Ground-state bootstrap of coupled anharmonic modes

On the whole of ℝ², with ħ = 1, H = ½(p_x² + p_y²) + V and
  V = 0.5x² + x⁴ − y² + y⁴ + 0.5x²y² − 0.5x³.
Bound the ground energy E₀ on both sides.

Bounds, including derived ones, are rounded outwards (lower ones down, upper ones up). Widths, growth factors and percentages come from the printed numbers, and keep two significant digits.

The ground state is invariant under y → −y. The partial derivatives of V are
  V_x = 4x³ + xy² − 1.5x² + x
  V_y = x²y + 4y³ − 2y
Stationarity, ⟨[H, O]⟩ = 0, gives
  O = xp_x: ⟨p_x²⟩ = 4⟨x⁴⟩ + ⟨x²y²⟩ − 1.5⟨x³⟩ + ⟨x²⟩
  O = yp_y: ⟨p_y²⟩ = ⟨x²y²⟩ + 4⟨y⁴⟩ − 2⟨y²⟩
  O = p_x: 4⟨x³⟩ + ⟨xy²⟩ − 1.5⟨x²⟩ + ⟨x⟩ = 0
So E₀ = ⟨ε⟩, with ε = 3x⁴ + 1.5x²y² + 3y⁴ − 1.25x³ + x² − 2y².

Every state has ⟨O†O⟩ ≥ 0, and the ground state also has ⟨O†[H, O]⟩ ≥ 0, as O cannot lower its energy. For O = ∂_x + W, with a polynomial W, these are ⟨P⟩ ≥ 0 and ⟨N⟩ ≥ 0, where
  P = xV_x + W² − W_x, N = ½V_xx − 2WV_x + 0.5|∇W|², and likewise in the other variables.

From below:
  O = ∂_x − 0.2 + 1.6x − 0.1x² + 0.1y²: P₁ = 4.01x⁴ + 0.98x²y² + 0.01y⁴ − 1.82x³ + 0.32xy² + 3.6x² − 0.04y² − 0.44x − 1.56
  O = ∂_y + 0.8y: P₂ = x²y² + 4y⁴ − 1.36y² − 0.8
  ε − 0.5P₁ − 0.5P₂ = 0.995x⁴ + 0.51x²y² + 0.995y⁴ − 0.34x³ − 0.16xy² − 0.8x² − 1.3y² + 0.22x + 1.18
This equals 0.65 + vᵀGv, where the positive pivots of G's Gaussian elimination show that it is a sum of squares:
  v = (y², x², x, 1), G = [0.995, 0.255, −0.08, −0.65; 0.255, 0.995, −0.17, −0.43; −0.08, −0.17, 0.06, 0.11; −0.65, −0.43, 0.11, 0.53], pivots ≈ 1.0, 0.93, 0.030, 0.023
Hence E₀ ≥ 0.65.

From above:
  O = ∂_x + 2.5x: N₃ = −20x⁴ − 5x²y² + 7.5x³ + x² + 0.5y² − 1.5x + 3.625
  O = ∂_y + 2.9y: N₄ = −5.8x²y² − 23.2y⁴ + 0.5x² + 17.6y² + 3.205
  −ε − 0.21N₃ − 0.14N₄ − 0.06V_x = 1.2x⁴ + 0.362x²y² + 0.248y⁴ − 0.565x³ − 0.06xy² − 1.19x² − 0.569y² + 0.255x − 1.20995
This equals −1.74 + vᵀGv:
  v = (y², x², x, 1), G = [0.248, 0.181, −0.03, −0.2845; 0.181, 1.2, −0.2825, −0.64; −0.03, −0.2825, 0.09, 0.1275; −0.2845, −0.64, 0.1275, 0.53005], pivots ≈ 0.25, 1.1, 0.023, 0.022
Hence E₀ ≤ 1.74.

Give weight 1 to x and y and weight 2 to each momentum. Both conditions, for all O up to a total weight, and stationarity, for products of two such O, form a semidefinite program in the moments. Its least and greatest ⟨H⟩ bound E₀, and its duals are checked exactly. The width between the bounds is relative to the zero-point energy, E₀ − min V ≈ 1.42.

constraints | free moments | lower | upper | width | seconds
⟨V⟩ with position moments only | 8 | −0.2501 | none | — | 0.01
weight 2, without ⟨O†[H, O]⟩ ≥ 0 | 7 | 0.69 | none | — | 0.01
weight 2 (8 operators) | 10 | 0.69 | 1.71 | 0.72 | 0.02
weight 3 (16 operators) | 20 | 1.1641 | 1.256 | 0.065 | 0.04
weight 4 (30 operators) | 30 | 1.171629 | 1.1742 | 0.0018 | 0.2
weight 5 (50 operators) | 48 | 1.17167714 | 1.1716853 | 5.7×10⁻⁶ | 0.5
weight 6 (80 operators) | 65 | 1.17167733 | 1.17167742 | 6.3×10⁻⁸ | 2

Trial states give E₀ ≤ 1.17246 (Hartree product) and E₀ ≤ 1.17167734 (44 oscillator states a variable). The bootstrap's upper bound passes the first at weight 5.

With constraints left out at weight 4, each bound's distance from the opposite end of the best interval, [1.17167733, 1.17167734], grows by the factor in brackets:

restriction | lower | upper
no product of two momenta | 1.17124 (×9.0) | 1.1744 (×1.1)
no O above weight 2 mixes variables | 1.1686 (×64) | 1.189 (×6.9)
⟨O†O⟩ only without momenta | 0.81 (×7500) | 1.35 (×71)
⟨O†O⟩ only to weight 3 | 1.1643 (×150) | 1.213 (×16)
no O of weight 4 acts on x | 1.1702 (×31) | 1.203 (×12)

The same constraints bound other means. The further columns are uncertified.

mean of | certified at weight 4 | a loose optimum at weight 2, without ⟨O†[H, O]⟩ ≥ 0 | Hartree product state
x | [0.08551, 0.08585] | 0.089 | 0.085
x² | [0.25950, 0.26000] | 0.31 | 0.26
y² | [0.3630, 0.3675] | 0.60 | 0.37
x²y² | [0.0911, 0.0927] | 0.19 | 0.095
x⁴ | [0.18858, 0.18897] | 0.11 | 0.19
p_x² | [1.00350, 1.00429] | 0.81 | 1.00

O = y − 0.01xy − 0.02x²y − 0.1y³ has zero mean, ⟨O[H, O]⟩ ≤ 0.4012 and ⟨O²⟩ ≥ 0.2958, so E₁ − E₀ ≤ 1.357 (diagonalization gives 1.334). A Gaussian with variances 0.25 and 0.33, centred at (0.09, 0), gives E₀ ≤ 1.2128, above the best upper bound by 2.9% of the zero-point energy. The harmonic approximation min V + ½Σω, with min V ≈ −0.25 and ω ≈ 1.22, 2, gives 1.36, which is provably too high.